How much frustration a ferromagnet on a planar tiling (5³; 5².9; 5.6.9) survives, J = (−1, −1, J₃, −0.25)

Spins 1/2 sit on an infinite planar tiling with the polygons (5³; 5².9; 5.6.9) around its vertices. Its 2D cell has ten sites (A1 to A6, B1 to B3, C), and A6(0,−1) is A6 shifted by (0,−1) cells. Each cell's 15 bonds form four symmetry classes:
class 1, J₁ = −1: A1–B1, A2–B2, A3–B1, A4–B3, A5–B2, A6–B3 (making three-site paths)
class 2, J₂ = −1: A1–A6(0,−1), A2–A4(1,−1), A3–A5(−1,0) (making dimers)
class 3, J₃ > 0: A1–A2, A3–A4, A5–A6 (making dimers)
class 4, J₄ = −0.25: B1–C, B2–C, B3–C (making three-arm stars)
H = Σ J Sᵢ·Sⱼ counts each bond once, with ħ = 1. Bound J₃*, the largest J₃ at which the fully polarized state is a ground state.

Bounds are rounded outwards (lower ones down, upper ones up). Gaps come from the printed bounds.

Let p₁, p₂, p₃, p₄ average the singlet projector Π = 1/4 − S·S by class. A cell's energy exceeds the polarized state's by 6p₁ + 3p₂ − 3J₃p₃ + 0.75 p₄. Three spins obey aΠ₁₂ + bΠ₂₃ ≥ Π₁₃/(1/a + 1/b) for a, b > 0, like conductances in series. The path A1–B1–C–B2–A2 spans a class-3 bond. Sharing each ferromagnetic coupling among that path's symmetry copies gives 1 to each of its two class-1 bonds and 1/8 to each of its two class-4 bonds. So J₃* ≥ 1/(2 × 1 + 2 × 8) = 1/18.

To test a magnon, tilt the spins by small angles proportional to u = 7, 7, 8, −7, 8, −7, 7, 7, −6, 3 on A1, A2, A3, A4, A5, A6, B1, B2, B3, C, changing sign with each step along the second axis. A bond's Π is then proportional to (Δu)², and by class Σ(Δu)² is 4 × 1² = 4, 0, 2 × 15² = 450 and 2 × 4² + 9² = 113. So J₃* ≤ (4 + 0.25 × 113)/450 = 43/600 < 0.072.

A search for compact bound states of two, three or four magnons found none that beats one magnon.

Spread the coefficients of 6p₁ + 3p₂ − 3J₃p₃ + 0.75 p₄ over a cluster to make an operator W, perhaps with added terms whose weights cancel over equivalent places. If W ≥ 0, then summing its symmetry copies shows that no state lies below the polarized one, so J₃* ≥ J₃. Here are three of 33 clusters tried with tuned weights, each the best trade-off of bound and simplicity in its size range:
I, a pentagon with two of its five neighbours: A1, A2, B2, C, B1, A6(0,−1), A4(1,−1)
II, C with two of its three neighbours and six further sites: C, B2, B3, A5, A6, A2, A4, A2(−1,1), A4(1,−1)
III, B1 with its three neighbours and eight further sites: B1, C, A1, A3, B2, B3, A2, A4, A5, A6, A2(−1,1), A4(1,−1)
The table has the best J₃ at which a search by Newton's method certified each, to 0.001, with the number of free weights in brackets.
cluster | sites | equal weights | tuned weights | added pair terms | added four-site terms | gap relative to 0.072 | seconds
I | 7 | 0.055 | none free | none free | none free | 24% | <0.1
II | 9 | 0.049 | 0.055 (1) | 0.055 (2) | 0.055 (3) | 24% | 0.6
III | 12 | 0.071 | 0.071 (4) | 0.071 (15) | not run | 1.4% | 0.6

At J₃ = 0.071, number the sites of III from 1 to 12 and share out these weights evenly:
Π, class 1, total 6: 2 over 1–3, 1–4; 2.004 over 5–7, 6–8; 1.996 over 5–9, 6–10
Π, class 2, total 3: 3 over 7–12, 8–11
Π, class 3, total −0.213: −0.142 over 3–7, 4–8; −0.071 over 9–10
Π, class 4, total 0.75: 0.25 over 1–2; 0.5 over 2–5, 2–6
Interval Cholesky factorization proves W ≥ 0.00018 outside the polarized multiplet, where it vanishes, so J₃* ≥ 0.071.

So 0.071 ≤ J₃* ≤ 0.072. The two sides are only 0.001 apart.